²⁶Al in the d5/2–s1/2–d3/2 shell model with pairing and quadrupole forces

²⁶Al is modelled as five protons and five neutrons outside an inert ¹⁶O core, in the finite basis of the orbits 0d5/2, 1s1/2 and 0d3/2 at ε = 0, 0.9 and 5.1 MeV. They interact only through isovector pairing of time-reversed states, with G = 0.5 MeV (so that a J = 0 pair in one orbit gains (j + ½)G), and the force −0.4 MeV·(r₁r₂/b²)² P₂(cos θ₁₂) between distinct nucleons, for oscillator orbitals of length b. Bound the ground-state energy E, the lowest of 69,784 levels.

Bounds are rounded outwards (lower ones down, upper ones up). Gaps come from the printed numbers, and each set of other percentages is rounded to sum to 100%, counting any unlisted rest.

Diagonal elements of the interaction V, in MeV:
d5/2–d5/2, J = 0…5: −2.62, −0.74, −0.11, 0.46, 0.56, −0.40
d5/2–s1/2, J = 2, 3: 0.16, −0.80 (T = 0) and −0.16, 0.80 (T = 1)
d5/2–d3/2, J = 1…4: −0.87, 0.30, 0.43, −0.40 (T = 0) and −0.70, −0.08, 0.80, −0.16 (T = 1)
s1/2–s1/2, J = 0, 1: −0.50, 0
s1/2–d3/2, J = 1, 2: −0.80, −0.16 (T = 0) and 0.80, 0.16 (T = 1)
d3/2–d3/2, J = 0…3: −1.98, −0.20, 0.59, −0.20
Between J = 0 pairs in d5/2, s1/2, d3/2, V ≈ [−2.62, −2.25, −1.57; −2.25, −0.50, −1.84; −1.57, −1.84, −1.98].

Average over all determinants of protons (d5/2)⁵, neutrons (d5/2)⁵. Pair counts times means of the unrounded V, isospin 0 then 1, are (175/12)·(−0.160) + (365/12)·0.124 for d5/2–d5/2. With Σε = 0, this centroid gives E ≤ 1.44.

H is the sum over 45 pairs of V + (ε₁ + ε₂)/9, whose lowest eigenvalues, with their (J, T), are at least −5.223 (0, 1), −2.287 (1, 0), −1.714 (3, 0) and −1.538 (2, 1). So E ≥ 45·(−5.223) ≥ −235.04. By Yang's bound one pair state holds at most 10·16/(2·24) = 10/3 pairs, so filling the multiplets gives E ≥ 10·(−5.223) + 10·(−2.287) + (70/3)·(−1.714) + (5/3)·(−1.538) ≥ −117.66.

Minimizing ⟨H⟩ over two-body density matrices that obey necessary conditions gives a lower bound. Coupled to good angular momentum, the matrix has 63 entries. D, Q and G require ⟨O†O⟩ ≥ 0 for O = aa, a†a† and a†a, and T1 and T2 require ⟨O†O + OO†⟩ ≥ 0 for a†a†a† and a†a†a, in blocks labelled by the rank and isospin of O. Where a row's optimum clearly violates a block not yet imposed, one is named.
conditions | blocks, largest size | E ≥ | gap | violated eigenvalue | time
D | 10, 5 | −235.02 | 1582% | G(1, 0): −5.1 | 30 ms
DQ | 20, 5 | −233.68 | 1572% | G(1, 0): −4.0 | 50 ms
DG | 22, 8 | −29.04 | 117% | T1(1/2, 1/2): −0.28 | 80 ms
DQG | 32, 8 | −29.04 | 117% | T1(1/2, 1/2): −0.28 | 90 ms
+T1 | 45, 22 | −21.52 | 63% | T2(5/2, 1/2): −0.096 | 0.2 s
+T2 | 60, 66 | −17.42 | 34% | – | 1 s
From above, Hartree–Fock (0.2 s) gives −6.19 and diagonalization (69,784 states, 8 s) gives −12.62. So −17.42 ≤ E ≤ −12.62 MeV, with the lower bound from the +T2 row, whose own certificate isn't printed. Gaps to that upper bound are shares of 14.06 MeV, the trial state's gain below the centroid.

In the trial state, the DQG certificate's squares make up its gap of 16.42 MeV (G 52%, D 48%, Q under 1%). Of its 12 G blocks, these matter most. Listed, from unrounded values, are the lowest eigenvalue at the DQ optimum, the MeV lost if the block is dropped, its squares' value in the trial state, and the main transitions in its leading square.
block | eigenvalue | loss | value | transitions
(1, 0) | −4.00 | 12 | 0.64 | 46% d3/2→d3/2, 38% d5/2→d5/2, 12% d3/2→d5/2
(0, 1) | 1.18 | 6.6 | 1.67 | 41% d5/2→d5/2, 30% d3/2→d3/2, 29% s1/2→s1/2
(1, 1) | −1.00 | 3.2 | 1.40 | 51% d3/2→d5/2, 20% d5/2→d5/2, 16% s1/2→s1/2
(3, 0) | −3.88 | 2.3 | 0.82 | 43% s1/2→d5/2, 34% d5/2→s1/2, 14% d5/2→d5/2
(2, 0) | −3.88 | 1.5 | 0.79 | 28% d3/2→s1/2, 19% s1/2→d3/2, 17% d3/2→d5/2
(3, 1) | −0.97 | 0.41 | 1.21 | 43% s1/2→d5/2, 30% d5/2→s1/2, 12% d5/2→d5/2
(2, 1) | −0.97 | 0.21 | 1.27 | 37% s1/2→d5/2, 36% d3/2→s1/2, 18% d5/2→d5/2
(4, 0) | −2.97 | 0.16 | 0.30 | 88% d3/2→d5/2, 8% d5/2→d3/2, 4% d5/2→d5/2

The orbits' occupations (uncertified), and the number of pairs in the fullest J = 0 isotriplet, with I the total spin:
optimum | d5/2 | s1/2 | d3/2 | pairs | ⟨I²⟩
DQ | 5.65 | 2.00 | 2.35 | 45.00 | −477.9
DQG | 6.17 | 1.78 | 2.05 | 3.89 | 0.01
+T1 | 6.59 | 1.79 | 1.62 | 3.93 | 0.0
+T2 | 7.09 | 1.68 | 1.23 | 3.04 | 1.0
Hartree–Fock | 6.91 | 1.50 | 1.59 | 1.52 | 20.3
diagonalization | 6.99 | 1.73 | 1.28 | 2.87 | 0

With ⟨H⟩ ≤ −12.62 added, the last rung proves that the lowest state has, on average, 4.43 to 9.10 nucleons in d5/2, 0.18 to 3.62 in s1/2 and 0.05 to 3.36 in d3/2. So d5/2 holds at least 0.90 fewer than the 10 of simple filling.